Effective mass along ∇x from the ground state's density, in a hexagonal lattice with space group P6/mmm

In the infinite continuum, H = −∇² + (∇²√ρ)/√ρ has ground state √ρ, where

ρ = 1 + 0.2 C₁ + 0.4 C₂
C₁ = cos x + cos y + cos(x − y)
C₂ = [cos x + cos y + cos(x − y)] cos z

The coordinates are the phases of the reciprocal basis vectors, in which ∇² = ∂x² + ∂x∂y + ∂y² + 1.5∂z². For small k along ∇x the lowest band is φ|k|². Bound φ = m/m*, which is also a mean-field condensate's superfluid fraction at this density.

Bounds are rounded outwards (lower ones down, upper ones up). Percentages come from the printed numbers.

For periodic u, the state √ρ exp(iκ(x + u)) has energy κ²J, where J = ⟨ρ|∇(x + u)|²⟩ is a mean over the cell. The best u is exact to order κ², so φ = min J. Subdivision and a term-by-term estimate prove 0.09 ≤ ρ ≤ 2.8, so φ ≥ 0.09. By Cauchy–Schwarz, any conserved current also gives a lower bound. A uniform one gives φ ≥ 1/⟨1/ρ⟩ ≥ 0.80. At fixed x, ρ averages to 1 + 0.2 cos x, so the best u(x) gives the harmonic mean of that, φ ≤ 0.980.

Any u has a residual r = ∇·ρ∇(x + u), and correcting it would lower J by exactly ⟨r (−∇·ρ∇)⁻¹ r⟩. Replacing ρ there by its extremes puts the minimum between J − R/0.09 and J − R/2.8, where R = ⟨r (−∇²)⁻¹ r⟩. These 15 waves are needed, with −∇²f = tf:

wave | t | mean square
f₁ = sin x | 1 | 1/2
f₂ = sin y + sin(x − y) | 1 | 1
f₃ = sin x cos z | 2.5 | 1/4
f₄ = sin y cos z + sin(x − y) cos z | 2.5 | 1/2
f₅ = sin(2x − y) + sin(x + y) | 3 | 1
f₆ = sin 2x | 4 | 1/2
f₇ = sin 2y + sin(2x − 2y) | 4 | 1
f₈ = sin(2x − y) cos z + sin(x + y) cos z | 4.5 | 1/2
f₉ = sin 2x cos z | 5.5 | 1/4
f₁₀ = sin 2y cos z + sin(2x − 2y) cos z | 5.5 | 1/2
f₁₁ = sin x cos 2z | 7 | 1/4
f₁₂ = sin y cos 2z + sin(x − y) cos 2z | 7 | 1/2
f₁₃ = sin(2x − y) cos 2z + sin(x + y) cos 2z | 9 | 1/2
f₁₄ = sin 2x cos 2z | 10 | 1/4
f₁₅ = sin 2y cos 2z + sin(2x − 2y) cos 2z | 10 | 1/2

∇x·∇C₁ = −f₁ − 0.5 f₂ and ∇x·∇C₂ = −f₃ − 0.5 f₄. So u = 0 has r = −0.2 f₁ − 0.1 f₂ − 0.4 f₃ − 0.2 f₄ and R = 0.2²×(1/2)/1 + 0.1²×1/1 + 0.4²×(1/4)/2.5 + 0.2²×(1/2)/2.5 ≈ 0.05400, giving 0.400 ≤ φ ≤ 0.981, which gains nothing from below. Next vary u in f₁, f₂, f₃ and f₄.

−∇·(C₁∇f₁) = (1/4) f₂ + (3/4) f₅ + f₆
−∇·(C₂∇f₁) = (1/4) f₄ + (3/4) f₈ + f₉
−∇·(C₁∇f₂) = (1/2) f₁ − (1/4) f₂ + (3/4) f₅ + f₇
−∇·(C₂∇f₂) = (1/2) f₃ − (1/4) f₄ + (3/4) f₈ + f₁₀
−∇·(C₁∇f₃) = f₄ + (3/2) f₈ + (7/4) f₉
−∇·(C₂∇f₃) = (1/8) f₂ + (3/8) f₅ + (1/2) f₆ + (7/8) f₁₂ + (9/8) f₁₃ + (5/4) f₁₄
−∇·(C₁∇f₄) = 2 f₃ − f₄ + (3/2) f₈ + (7/4) f₁₀
−∇·(C₂∇f₄) = (1/4) f₁ − (1/8) f₂ + (3/8) f₅ + (1/2) f₇ + (7/4) f₁₁ − (7/8) f₁₂ + (9/8) f₁₃ + (5/4) f₁₅

With coefficients c₁, c₂, c₃ and c₄, J = 1 + 0.2 c₁ + 0.2 c₂ + 0.2 c₃ + 0.2 c₄ + 0.5 c₁² + 0.1 c₁c₂ + 0.1 c₁c₄ + 0.95 c₂² + 0.1 c₂c₃ − 0.1 c₂c₄ + 0.625 c₃² + 0.2 c₃c₄ + 1.15 c₄². Near its minimum, u = −0.18 f₁ − 0.09 f₂ − 0.14 f₃ − 0.07 f₄ has J ≈ 0.9513 and
r = −0.004 f₁ − 0.002 f₂ − 0.004 f₃ − 0.002 f₄ + 0.072 f₅ + 0.064 f₆ + 0.032 f₇ + 0.144 f₈ + 0.121 f₉ + 0.0605 f₁₀ + 0.049 f₁₁ + 0.0245 f₁₂ + 0.0945 f₁₃ + 0.07 f₁₄ + 0.035 f₁₅.
Then R ≈ 0.00662 (its largest parts being 35% from f₈, 26% from f₅ and 10% from f₉), so 0.877 ≤ φ ≤ 0.949. The best u has the symmetry of ∇x·∇ρ, and all such waves up to a cutoff give:

symmetrized waves in u | J ≤ | φ ≥ | φ ≤ | width/(1 − φ) | time
4 with t ≤ 2.5 | 0.952 | 0.875 | 0.949 | 133% | 2 ms
10 with t ≤ 5.5 | 0.947 | 0.930 | 0.946 | 29% | 2 ms
23 with t ≤ 10 | 0.9448 | 0.9411 | 0.9447 | 6.5% | 1 ms
54 with t ≤ 19 | 0.94444 | 0.94389 | 0.94442 | 0.95% | 6 ms
119 with t ≤ 34 | 0.944362 | 0.944314 | 0.944360 | 0.083% | 3 ms
270 with t ≤ 61 | 0.9443543 | 0.9443508 | 0.9443542 | 0.0061% | 18 ms
599 with t ≤ 104.5 | 0.94435368 | 0.94435352 | 0.94435367 | 0.00027% | 0.1 s

So 1.05892530 ≤ m*/m ≤ 1.05892548. Second order in ρ − 1 gives 1 − 0.05400, which is provably too high, by about 3.0% of 1 − φ. Along ∇z, φ lies in [0.9280, 0.9281], so that direction is heavier.

Changing the modulation gives:

ρ | second order | certified φ
1 + 0.1 C₁ + 0.2 C₂ | 0.9865 | [0.9867, 0.9868]
1 − 0.1 C₁ − 0.2 C₂ | 0.9865 | [0.9848, 0.9849]
1 + 0.2 C₁ | 0.9700 | [0.9706, 0.9707]